Replacing the long-range repulsion in a C₁₂H₁₂ non-Kekulé diradical with one square by a short-range lower bound

The molecule is C₁₂H₁₂, with the SMILES [CH2]C(=C)C1=C(C=C)C([CH2])=C1C=C. Its 12 carbons, numbered in that order, have one π orbital each, and the 12 bonds are 1–2–3, 4–5–6–7, 8–9, 10–11–12, 2–4, 4–10, 5–8 and 8–10. The Hamiltonian is H = −t Σ hᵢⱼ + U Σ nᵢ↑nᵢ↓ + Σ Vᵢⱼ(nᵢ − 1)(nⱼ − 1), where hᵢⱼ = Σσ (c†ᵢσ cⱼσ + h.c.) hops along a bond. Here t = 2.4 eV and U = 8 eV. The geometry is idealized as flat, with bonds of 1.4 Å, regular rings, radial bonds from the rings and 120° angles in the chains; 1–2–4–5, 4–5–6–7 and 4–10–11–12 are trans. The last sum has each pair of atoms once. At r Å apart, Vᵢⱼ is the screened form U/(2√(1 + 0.6117r²)) rounded to 0.01 eV, which at the shortest distances gives 2.70 eV at 1.40 Å, 2.17 eV at 1.98 Å and 1.87 eV at 2.42 Å.

E₀ is the lowest energy of this finite Pariser–Parr–Pople model with 12 π electrons. How much of the repulsion can a short-range model keep, while staying below it as an operator?

Bounds are rounded outwards (lower ones down, upper ones up), and the uniform repulsion W is rounded down. Errors come from the printed numbers.

Up to one-body terms the repulsion is ½Σᵢⱼ Vᵢⱼnᵢnⱼ, with Vᵢᵢ = U. Some of its rows are:
atom 1: 8.00, 2.70, 1.87, 1.87, 1.28, 1.04, 0.82, 1.15, 0.89, 1.53, 1.44, 1.05
atom 2: 2.70, 8.00, 2.70, 2.70, 1.77, 1.42, 1.04, 1.42, 1.03, 1.77, 1.42, 1.04
atom 4: 1.87, 2.70, 1.87, 8.00, 2.70, 1.77, 1.28, 2.17, 1.42, 2.70, 1.77, 1.28
atom 5: 1.28, 1.77, 1.53, 2.70, 8.00, 2.70, 1.87, 2.70, 1.77, 2.17, 1.42, 1.15
atom 6: 1.04, 1.42, 1.44, 1.77, 2.70, 8.00, 2.70, 1.77, 1.42, 1.42, 1.03, 0.89
atom 7: 0.82, 1.04, 1.05, 1.28, 1.87, 2.70, 8.00, 1.53, 1.44, 1.15, 0.89, 0.81

Put xᵢ = nᵢ − 1, so that Σxᵢ = 0; all eigenvalues below are on such neutral vectors. If V − W is positive semidefinite on them, dropping ½x·(V − W)x can only lower the energy. This is Onsager's argument, and it leaves the repulsion W and a one-body potential. The simpler model's ground state, tried in the full H, also gives an upper bound. A uniform on-site W can be as large as V's least eigenvalue, 4.538 eV, whose charge pattern is (0.08, −0.30, 0.08, 0.47, −0.44, 0.19, −0.06, 0.42, −0.13, −0.44, 0.19, −0.06). With W = 4.53 eV, the dropped term's mean in H's numerical ground state is spread over V's eigenvectors as follows.

eigenvalue v | ⟨x²⟩ along it | ½(v − 4.53)⟨x²⟩
4.538 | 0.5313 | 0.002
4.814 | 0.4792 | 0.068
4.863 | 0.4829 | 0.080
5.110 | 0.4894 | 0.142
5.359 | 0.4042 | 0.168
5.641 | 0.3343 | 0.186
6.095 | 0.2189 | 0.171
6.815 | 0.1634 | 0.187
7.511 | 0.1529 | 0.228
9.520 | 0.0687 | 0.171
9.810 | 0.0580 | 0.153

A small semidefinite program then chooses, for each of three ranges, a W that is positive semidefinite on neutral vectors and makes that mean nearly least, and V − W ⪰ 0 is checked exactly after rounding. The table has one entry of each symmetry class where some W isn't 0.

atom or pair | V | W on-site | W up to one bond | W up to two bonds
1 | 8.00 | 6.00 | 5.90 | 6.58
2 | 8.00 | 4.03 | 5.52 | 6.45
4 | 8.00 | 4.69 | 5.22 | 6.27
5 | 8.00 | 4.36 | 5.26 | 5.97
6 | 8.00 | 4.69 | 5.90 | 6.07
7 | 8.00 | 5.49 | 6.17 | 6.55
8 | 8.00 | 4.30 | 5.67 | 5.80
9 | 8.00 | 5.70 | 6.26 | 5.98
1–2 | 2.70 | 0 | 0.54 | 1.36
2–4 | 2.70 | 0 | 0.42 | 1.11
4–5 | 2.70 | 0 | 0.28 | 0.90
5–6 | 2.70 | 0 | 0.53 | 0.82
5–8 | 2.70 | 0 | 0.39 | 0.86
6–7 | 2.70 | 0 | 0.89 | 1.12
8–9 | 2.70 | 0 | 0.90 | 0.71
1–3 | 1.87 | 0 | 0 | 0.75
1–4 | 1.87 | 0 | 0 | 0.51
2–5 | 1.77 | 0 | 0 | 0.11
4–6 | 1.77 | 0 | 0 | 0.19
4–8 | 2.17 | 0 | 0 | 0.42
5–7 | 1.87 | 0 | 0 | 0.36
5–9 | 1.77 | 0 | 0 | 0.29
5–10 | 2.17 | 0 | 0 | 0.42
6–8 | 1.77 | 0 | 0 | 0.10

Each interacting model's energy is certified by Barta's inequality in Lieb's cone of spin-reflection-positive states, in about 4.9 s. The best determinant found, which breaks spin symmetry with |n↑ − n↓| up to 0.76, gives −19.453 eV, which is 1.874 eV above the last row's upper bound. Errors are measured from that bound, as shares of this correlation energy.

W | largest eigenvalue of V − W | dropped term's mean in H's state | Σ⟨nᵢ↑nᵢ↓⟩ in the simpler model | E₀ ≥ | E₀ ≤ | lower bound's error
none (Hartree) | 9.81 | 9.219 | degenerate | −33.616 | – | 656%
uniform on-site | 5.28 | 1.556 | 1.88 | −23.019 | −21.173 | 90%
on-site | 4.79 | 1.010 | 1.80 | −22.419 | −21.235 | 58%
up to one bond | 3.14 | 0.468 | 1.75 | −21.816 | −21.305 | 26%
up to two bonds | 1.88 | 0.263 | 1.72 | −21.598 | −21.320 | 14%
all of V | 0.00 | 0.000 | 1.69 | −21.328 | −21.327 | –

Cutting V off in the fluctuations x, while keeping the one-body potential, isn't safe. Taking U alone or U and the bonds' Vᵢⱼ as W leaves least eigenvalues of −3.46 and −3.75 eV in V − W, and gives energies of about −17.540 and −21.113 eV, both above E₀.